A one-dimensional cluster A₃BC with contact forces

The real line holds three bosons A of mass 4, one particle B of mass 1 and a fixed centre C. H = Σpᵢ²/2mᵢ + Σgᵢⱼδ(xᵢ − xⱼ) over ten pairs (ħ = 1), where g(AA) = −2, g(AB) = −2, g(AC) = −1 and g(BC) = −2. Is A₃BC stable, and where is the bottom E of its spectrum?

Decimal bounds, including those on the margin of stability, are rounded outwards (lower ones down, upper ones up). Percentages come from the printed bounds.

A pair of reduced mass μ has the cusp exp(−κ|x|), with κ = −μg: κ(AA) = 2 × 2 = 4, κ(AB) = 2 × 4/5 = 8/5, κ(AC) = 1 × 4 = 4 and κ(BC) = 2 × 1 = 2. So A₂ is bound at −½ × 4 × 2 = −4, AB is bound at −½ × 8/5 × 2 = −8/5, AC is bound at −½ × 4 × 1 = −2 and BC is bound at −½ × 2 × 2 = −2.

Share each particle's kinetic energy equally among its attractive pairs (four for A, four for B), which then have reduced masses μ(AA) = 8, μ(AB) = 16/5, μ(AC) = 16 and μ(BC) = 4. That gives E ≥ −Σμg²/2 = −496/5 = −99.2000.

Barta: E is at least the least Hψ/ψ of any positive ψ. The product ψ of the ten cusps cancels every δ, and decays in each gap at the rate a = Σκ of the pairs spanning it. With vᵢ = −∂ᵢ ln ψ/mᵢ, the ten orderings up to reflection have
ordering | a | v | Hψ/ψ = −Σ½mv² | probability, rounded to sum to 1
AAABC | 68/5, 96/5, 84/5, 14 | −17/5, −7/5, 3/5, 14/5, 0 | −792/25 | 0.0733
AAACB | 68/5, 96/5, 84/5, 34/5 | −17/5, −7/5, 3/5, 0, 34/5 | −1272/25 | 0.1509
AABAC | 68/5, 96/5, 98/5, 14 | −17/5, −7/5, −2/5, 7/5, 0 | −776/25 | 0.0629
AABCA | 68/5, 96/5, 98/5, 68/5 | −17/5, −7/5, −2/5, 0, 17/5 | −1256/25 | 0.0647
AACAB | 68/5, 96/5, 86/5, 34/5 | −17/5, −7/5, 0, 13/5, 34/5 | −1592/25 | 0.1474
AACBA | 68/5, 96/5, 86/5, 68/5 | −17/5, −7/5, 0, 18/5, 17/5 | −1416/25 | 0.0737
ABAAC | 68/5, 86/5, 98/5, 14 | −17/5, −18/5, −3/5, 7/5, 0 | −856/25 | 0.0702
ABACA | 68/5, 86/5, 98/5, 68/5 | −17/5, −18/5, −3/5, 0, 17/5 | −1336/25 | 0.0722
ACAAB | 68/5, 98/5, 86/5, 34/5 | −17/5, 0, 3/5, 13/5, 34/5 | −1512/25 | 0.1444
BAAAC | 34/5, 86/5, 98/5, 14 | −34/5, −13/5, −3/5, 7/5, 0 | −1032/25 | 0.1403
The least value, in AACAB, proves E ≥ −1592/25 = −63.6800. The probabilities go as 1/Πa, and averaging with their unrounded values gives E ≤ −49.5531.

The v need not be a gradient. Squaring ∂ᵢ + mᵢvᵢ proves E ≥ −max Σ½mv² whenever the separation speeds of two neighbours, before and after their exchange, add up to at least −2g: 4 for AA, 4 for AB, 2 for AC and 4 for BC. The centre C keeps v = 0. The optimum rounds to this, with v reversed and negated in mirror images.
ordering | v | Σ½mv²
AAABC | −4.4, −2.4, −0.4, 1.55, 0 | 51.76125
AAACB | −3.85, −1.85, 0.15, 0, 5.55 | 51.93625
AABAC | −4.39, −2.39, −1.31, 0.74, 0 | 51.92165
AABCA | −3.85, −1.85, −0.81, 0, 2.74 | 51.83325
AACAB | −3.27, −1.27, 0, 2.15, 6.02 | 51.9768
AACBA | −3.28, −1.28, 0, 3.19, 3.32 | 51.92645
ABAAC | −4.39, −4.22, −1.3, 0.7, 0 | 51.8084
ABACA | −3.85, −3.68, −0.72, 0, 2.7 | 52.033
ACAAB | −2.68, 0, 0.73, 2.73, 6.56 | 51.8532
BAAAC | −7.15, −3.32, −1.32, 0.68, 0 | 52.01565
In AACAB, for instance, AA has 2 × 2 = 4, AC has 1.27 + 0.73 = 2 with ACAAB, CA has 2.15 − 0.15 = 2 with AAACB and AB has 3.87 + 0.13 = 4 with AACBA. Hence E ≥ −52.033.

For an upper bound, let the rate in a gap depend freely on the two groups that it separates: a = 13.6 for A–A₂BC, 6.3 for B–A₃C, 18.7 for C–A₃B, 20.3 for A₂–ABC, 17.2 for AB–A₂C, 21.3 for AC–A₂B and 20.3 for BC–A₃.
ordering | probability | v | Σ½mv² | contacts Σga
AAABC | 0.0505 | −3.4, −1.675, 0, 1.6, 0 | 30.01 | −27.2 − 40.6 − 40.6 − 37.4 = −145.8
AAACB | 0.1499 | −3.4, −1.675, 0, 0, 6.3 | 48.58 | −27.2 − 40.6 − 20.3 − 12.6 = −100.7
AABAC | 0.0481 | −3.4, −1.675, −1, 0.65, 0 | 30.08 | −27.2 − 40.6 − 42.6 − 18.7 = −129.1
AABCA | 0.0662 | −3.4, −1.675, −1, 0, 3.4 | 52.35 | −27.2 − 40.6 − 42.6 − 13.6 = −124
AACAB | 0.1770 | −3.4, −1.675, 0, 2.725, 6.3 | 63.43 | −27.2 − 20.3 − 17.2 − 12.6 = −77.3
AACBA | 0.0820 | −3.4, −1.675, 0, 3.6, 3.4 | 58.33 | −27.2 − 20.3 − 34.4 − 27.2 = −109.1
ABAAC | 0.0568 | −3.4, −3.6, −1.025, 0.65, 0 | 32.55 | −27.2 − 34.4 − 42.6 − 18.7 = −122.9
ABACA | 0.0781 | −3.4, −3.6, −1.025, 0, 3.4 | 54.82 | −27.2 − 34.4 − 21.3 − 13.6 = −96.5
ACAAB | 0.1687 | −3.4, 0, 1.025, 2.725, 6.3 | 59.92 | −13.6 − 21.3 − 34.4 − 12.6 = −81.9
BAAAC | 0.1227 | −6.3, −2.725, −1.025, 0.65, 0 | 37.64 | −12.6 − 34.4 − 42.6 − 18.7 = −108.3
The unrounded entries give E ≤ −50.5559, and sums of 3, 8 and 24 such functions, with identical particles told apart and then symmetrized, give −50.7442, −51.0054 and −51.1966 (2.9 s).

Against E ≤ −51.1966, relative gaps are 94% for shared kinetic energy, 24% for Barta and 1.4% for the unrounded v, whose bound is −51.9258 (20 ms). Uncertified, the optimum's multipliers (and the trial state) give probability 0.220 (0.193) to AACAB, 0.195 (0.180) to ACAAB and 0.145 (0.146) to AAACB, the trial state's three likeliest orderings, while ⟨δ⟩ is 7.08 (7.00) for AA, 4.33 (4.22) for AB, 8.52 (8.37) for AC and 4.89 (4.72) for BC.

The same bound on the fragments gives thresholds of at least −31.4668 for B + A₃C, at least −27.2530 for C + A₃B, at least −23.2292 for A + A₂BC, −18 for BC + A₃, at least −12.7112 for AB + A₂C, at least −11.9578 for A₂ + ABC and at least −11.3540 for AC + A₂B. So A₃BC is stable, by at least 19.7298, or about 39% of |E|.